An organic radical with 7 nuclei, in a field

An electron spin 1/2 has H = 10 Sᶻ + Σ A S·I (model values, MHz) with 1 × ¹³C (I = 1/2, A = 30) and 6 × ¹⁹F (I = 1/2, A = 4). Bound the lowest energy E at M = Sᶻ + Σ Iᶻ = −2 and 0.

Bounds are rounded outwards (lower ones down, upper ones up), and the pieces' minima and the coefficients in Hψ/ψ are rounded down. Gains and percentages come from the printed bounds.

A star of bonds has no sign problem, so by Perron–Frobenius each group's total spin K is maximal in the lowest state, K = (1/2, 3). Give each a piece A S·K + βSᶻ − μm, with m = Sᶻ + Kᶻ. These sum to H − μM if Σβ = 10 + μ, and then E ≥ μM + the sum of their minima. Their lower Breit–Rabi levels are −A/4 − μm − ½√(A²(K+½)² + 2Aβm + β²), or AK/2 ± β/2 − μm in the stretched states m = ±(K+½). With μ = 0, β = (10, 0) gives E ≥ −23.312 − 8.000 = −31.312 at every M.

Barta's bound is E ≥ min Hψ/ψ for any ψ > 0, with the off-diagonal elements made negative. View a group as 2K qubits with n up, and take ψ = Π zⁿ. To the diagonal energy, flip-flops add −Σ|A|z(2K − n)/2 with the electron up, and −Σ|A|n/(2z) with it down.

M = −2. The basis state Sᶻ = −1/2, Kᶻ = (1/2, −2) gives E ≤ −(10 + 30×1/2 − 4×2)/2 = −8.5. With μ = −1.5 the minima are:
  A = 30, β = 0, at m = 0: −7.5 − ½√(30² + 0²) ≥ −22.500
  A = 4, β = 8.5, at m = −5/2: −1 − 3.75 − ½√(14² − 170 + 8.5²) ≥ −9.707
So E ≥ −22.500 − 9.707 + 3 = −29.207. With z = (1.05, 0.471), Hψ/ψ is at least:
  electron up, Σn = 1: −29.902 + 30.75n₁ + 2.942n₂, least at (0, 1): −26.96
  electron down, Σn = 2: 8.5 − 29.286n₁ − 6.247n₂, least at (1, 1): −27.033
So E ≥ −27.033 by Barta. Diagonalizing 4 states certifies [−23.6252, −23.6251], with ⟨Kᶻ⟩ ≈ (0.02, −1.99).

M = 0. The basis state Sᶻ = −1/2, Kᶻ = (1/2, 0) gives E ≤ −(10 + 30×1/2)/2 = −12.5. With μ = −0.5 the minima are:
  A = 30, β = 6, at m = 0: −7.5 − ½√(30² + 6²) ≥ −22.798
  A = 4, β = 3.5, at m = −1/2: −1 − 0.25 − ½√(14² − 14 + 3.5²) ≥ −8.219
So E ≥ −22.798 − 8.219 = −31.017. With z = (1.27, 1.27), Hψ/ψ is at least:
  electron up, Σn = 3: −42.79 + 34.05n₁ + 4.54n₂, least at (0, 3): −29.17
  electron down, Σn = 4: 8.5 − 26.812n₁ − 3.575n₂, least at (1, 3): −29.037
So E ≥ −29.17 by Barta. Diagonalizing 4 states certifies [−24.8543, −24.8542], with ⟨Kᶻ⟩ ≈ (0.14, 0.001).

Each bound's distance from the upper end of E's enclosure, relative to that end's gain below the basis state. The last two bounds optimize a log ψ that is quadratic in the n's:
M | gain | pieces | Barta | quadratic, lower | quadratic, upper
−2 | 15.1251 | 37% | 23% | −23.6252 (<0.01%) | −23.6251 (<0.01%)
0 | 12.3542 | 50% | 35% | −24.8543 (<0.01%) | −24.8542 (<0.01%)